Rydberg blockade on a king's graph with vacancies (25 atoms), at detuning Δ = 0

25 atoms sit on a square grid of spacing 1 (dots are empty):
  1  2  3  4  .  .
  5  6  7  8  .  9
 10 11 12 13 14 15
 16  . 17 18  . 19
 20 21 22 23 24 25
A radius of 1.6 blockades 60 pairs. No such pair may be doubly excited. In units of half the Rabi frequency, H = −Σ σˣᵢ − Δk on the allowed configurations, where k counts excited atoms and Δ = 0. Bound the lowest energy E₀.

Bounds, including those on Hψ/ψ, ⟨k⟩ and the cliques' levels, are rounded outwards (lower ones down, upper ones up). Widths come from the printed bounds.

Keeping the blockade only inside the cliques {1,2}, {3,4,7,8}, {5,6,10,11}, {9,14,15}, {12,13,17,18}, {16,20,21}, {19,24,25}, {22,23} enlarges the space, which can only lower the energy. Each clique is then a superatom whose drive grows as √size, with lowest level −√4 = −2, −√3 > −1.733 and −√2 > −1.415, so E₀ ≥ −3×2 − 3×1.733 − 2×1.415 = −14.029.

Off-diagonal elements are ≤ 0, so E₀ ≥ min Hψ/ψ for any ψ > 0 (Barta). The N(k) configurations with k excitations leave at most F(k) atoms free to be excited. Take ψ = 0.57ᵏ. Then Hψ/ψ (last column) is lowest for an excited set that leaves the most free:
k | N | such a set | its free atoms | F | −k/0.57 − 0.57F ≥
0 | 1 | {} | {1…25} | 25 | −14.25
1 | 25 | {9} | {1…8,10,11,12,13,16…25} | 22 | −14.3
2 | 240 | {9,19} | {1…8,10,11,12,13,16,17,18,20,21,22,23} | 19 | −14.34
3 | 1147 | {1,10,20} | {3,4,7,8,9,12,13,14,15,17,18,19,22,23,24,25} | 16 | −14.39
4 | 2949 | {1,9,10,20} | {3,4,7,8,12,13,17,18,19,22,23,24,25} | 13 | −14.43
5 | 4100 | {1,9,10,19,20} | {3,4,7,8,12,13,17,18,22,23} | 10 | −14.48
6 | 2930 | {1,3,9,10,19,20} | {12,13,17,18,22,23} | 6 | −13.95
7 | 954 | {1,3,9,10,12,20,22} | {19,24,25} | 3 | −14
8 | 111 | {1,3,9,10,12,19,20,22} | {} | 0 | −14.04
So this ψ gives E₀ ≥ −14.48. From above, ψ = 0.5ᵏ weights the rows by N×0.25ᵏ ≈ 1, 6.25, 15, 17.9, 11.5, 4.00, 0.715, 0.0582, 0.00169. The unrounded weights give ⟨k⟩ ≥ 2.8479, so E₀ ≤ −(2/0.5)⟨k⟩ ≤ −11.39.

Now let ψ be any function of k. Barta gives E₀ ≥ −14.35 if every ratio r(k) = ψ(k+1)/ψ(k) has F(k)r(k) ≤ 14.35 − k/r(k−1). Rounding each down:
  r(0) = 14.35/25 → 0.574
  r(1) = (14.35 − 1/0.574)/22 → 0.573
  r(2) = (14.35 − 2/0.573)/19 → 0.571
  r(3) = (14.35 − 3/0.571)/16 → 0.568
  r(4) = (14.35 − 4/0.568)/13 → 0.562
  r(5) = (14.35 − 5/0.562)/10 → 0.545
  r(6) = (14.35 − 6/0.545)/6 → 0.556
  r(7) = (14.35 − 7/0.556)/3 → 0.586
and finally 14.35 − 8/0.586 ≈ 0.70 ≥ 0. This is a tridiagonal eigenproblem with squared off-diagonals (k+1)F(k) = 25, 44, 57, 64, 65, 60, 42, 24. Rayleigh's upper bound replaces F(k) by its mean (k+1)N(k+1)/N(k), giving 25, 2²×240/25 ≈ 38.4, 3²×1147/240 ≈ 43.0, 4²×2949/1147 ≈ 41.1, 5²×4100/2949 ≈ 34.8, 6²×2930/4100 ≈ 25.7, 7²×954/2930 ≈ 16.0, 8²×111/954 ≈ 7.45.

Barta's and Rayleigh's bounds, each optimized separately, with parameters counted after symmetry and widths relative to the 11.7718 that driving provably gains:
  ψ(k), from the two tridiagonal eigenvalues (8 parameters): [−14.3428, −11.4202], 25%
  a factor per excited atom (25 parameters, 0.4 s): [−13.4446, −11.7307], 15%
  × a function of k (32 parameters, 0.6 s): [−12.9865, −11.7372], 11%
  × a factor per free atom (52 parameters, 2 s): [−12.0110, −11.7693], 2.1%
  eigenvector (all 12,457 configurations): [−11.7719, −11.7718]

Eigenvectors also give E₀ ≥ −10.9898 at Δ = −0.25 and −12.638 at 0.25. By concavity in Δ, the ground state's ⟨k⟩ lies between 4(11.7718 − 10.9898) = 3.128 and 4(12.638 − 11.7718) = 3.4648.